Four charged spinless bosons on a sphere around a monopole

Four charged spinless bosons move on a continuous sphere of radius R = 1 bohr, pierced evenly by two flux quanta (all Landau levels, no Zeeman term). In units of R and ħ²/mR², and with kinetic momenta π, H = Σ½πᵢ² + ΣV over six pairs, with V = 1/r along the chord r. E is the lowest level with L = 0.

Bounds are rounded outwards (lower ones down, upper ones up); a tiny safety margin can shift even round values. Gaps come from the printed numbers.

Shells l = 1, 2, 3, 4, … have energies 0.5, 2.5, 5.5, 9.5, … This symmetry first occurs in the configuration (1)⁴, and has 1, 2, 1, 1, 1, 2, 2, … multiplets at kinetic energies 2, 6, 7, 9, 10, 11, 12, … So r ≤ 2 gives E ≥ 2 + 6 × 0.5 = 5.

In Legendre polynomials 1/r = ΣPₖ and r = 4/3 − (4/5)P₁ − (4/21)P₂ − (4/45)P₃ − … By exchange symmetry and angular momentum J, that state and the first of some other symmetries have these numbers of pairs.
pair | J | ⟨1/r⟩ = ⟨P₀⟩ + ⟨P₁⟩ + … | ⟨r⟩ | L = 0 | L = 2 | L = 4 | L = 5
(1)², symmetric | 0 | 1 − 1/2 + 1/10 = 3/5 | 12/7 | 10/3 | 7/3 | 0 | 0
(1)², symmetric | 2 | 1 + 1/4 + 1/100 = 63/50 | 198/175 | 8/3 | 11/3 | 6 | 3
(1)(2), symmetric | 3 | 1 + 7/15 + 3/35 + 1/245 = 1144/735 | 416/441 | 0 | 0 | 0 | 3
For L = 0, first order is 2 + 1 × (2.0000 + 3.3600), so E ≤ 7.361. Bazley's V ≥ Π(ΠV⁻¹Π)⁻¹Π, with Π projecting on this configuration, puts 1/⟨r⟩ for ⟨1/r⟩, giving 2 + 1 × (1.9444 + 2.3569) ≈ 6.301, but the untouched levels start at 6, so only that much is proved.

Projecting V + c on all products under a kinetic cut leaves the others above cut − 6c. For example 1/(V + 3.1) ≈ 0.252 − 0.0439P₁ − 0.0309P₂ − 0.0231P₃ − … Against Rayleigh–Ritz there, relative to the Coulomb shift 5.07:
cut | multiplets | c | lower | upper | gap | time
7 | 3 | 0 | 6.725 | 7.231 | 10% | 30 ms
12 | 8 | 0.8 | 6.860 | 7.123 | 5.2% | 90 ms
18 | 20 | 1.8 | 6.933 | 7.084 | 3.0% | 0.25 s
26 | 46 | 3.1 | 6.967 | 7.071 | 2.1% | 2.2 s
At the last cut c = 0 would give 6.922. Altogether 6.967 ≤ E ≤ 7.071. In the trial state's main configurations, the projected (and trial) state has weight 0.970 (0.959) in (1)⁴, 0.019 (0.023) in (1)²(2)², 0.005 (0.008) in (1)²(2)(3), 0.004 (0.006) in (1)³(3) and 0.001 (0.002) in (1)²(3)², and its pairs average P₁ ≈ −0.192 (−0.194), P₂ ≈ 0.030 (0.024) and P₃ ≈ −0.015 (−0.019).

The same method encloses those other symmetries' lowest levels.
symmetry | first in | first order | lowest level | against E
L = 2 | (1)⁴ | 2 + 1 × (1.4000 + 4.6200) ≈ 8.020 | [7.25, 7.38] | 0.179 to 0.413 above
L = 4 | (1)⁴ | 2 + 1 × (7.5600) ≈ 9.560 | [8.05, 8.22] | 0.979 to 1.253 above
L = 5 | (1)³(2) | 4 + 1 × (3.7800 + 4.6694) ≈ 12.449 | [10.69, 10.94] | 3.619 to 3.973 above